Onsager's bound for 116 line charges in a round harmonic trap

116 classical line charges (or point vortices) move in a plane: 6 of kind A (charge q = 2, stiffness s = 1), 20 of kind B (charge q = 1, stiffness s = 3), 50 of kind C (charge q = 1, stiffness s = 4) and 40 of kind D (charge q = 3, stiffness s = 8). A pair at distance r has the energy −qq′ ln r, and the trap gives each particle qsρ²/2, where ρ is its distance from the centre. A charge 4 of the same sign is fixed at the centre. Enclose the lowest energy E₀.

Bounds are rounded outwards (lower ones down, upper ones up). Percentage gaps come from the printed bounds.

Onsager's idea is to smear each charge over a disc of radius a. By Newton's theorem that can only lower the repulsions, and it adds the self-energy q²(1/8 − ½ ln a). The result is a charged fluid, whose energy is convex in its density, so it can't lie below the fluid's equilibrium.

The fluid. A layer that encloses the charge y balances at ρ² = y/s, and adds (y/2)(1 − ln(y/s)) per unit charge, whose integral is y²(3/8 − ¼ ln(y/s)). Stiffer kinds lie inside, with empty gaps between them.
kind | y | ρ | energy
D | 4 to 124 | 0.707 to 3.937 | −4778.6
C | 124 to 174 | 5.568 to 6.595 | −9768.3
B | 174 to 194 | 7.616 to 8.042 | −5734.9
A | 194 to 206 | 13.928 to 14.353 | −5158.2
The total is −25440.0.

Smearing also raises a particle's trap energy by (1/4)qsa². The two costs are least at a² = q/s, when the disc has the fluid's density, and then total q²(3/8 − ½ ln a). The table uses the unrounded a.
kind | a | cost each | cost in all
A | 1.4142 | 0.80685 | 4.8
B | 0.5774 | 0.64965 | 13.0
C | 0.5 | 0.72157 | 36.1
D | 0.6124 | 5.58187 | 223.3
Subtracting 277.2 gives E₀ ≥ −25717.2.

The best of 64 numerical descents gives −25717.2 ≤ E₀ ≤ −25694.6. Its particles lie at these ρ:
kind | fluid | crystal | 2a | median distance to the nearest particle of any kind
A | 13.93–14.35 | 6 at 14.11 | 2.83 | 6.33
B | 7.62–8.04 | 20 at 7.81–7.83 | 1.15 | 1.75
C | 5.57–6.60 | 50 at 5.96–6.22 | 1.00 | 0.78
D | 0.71–3.94 | 7 at 1.28, 14 at 2.27–2.45, 19 at 3.39–3.47 | 1.22 | 1.09

Overlapping discs account for 2.2% of the gap (uncertified, from unrounded values): 50 CC pairs within 1.00, the closest at 0.78 (1.1%) and 64 DD pairs within 1.22, the closest at 1.05 (1.1%). The rest is the smeared crystal's energy above the fluid's. Relative to Σq² = 454, the gap is 5.0%. Other shapes, each at its best size, do no better:
smearing | lower bound | gap
hollow rings | −25739.1 | 9.8%
Gaussian clouds | −25725.9 | 6.9%
discs of one radius, 0.607 | −25723.6 | 6.4%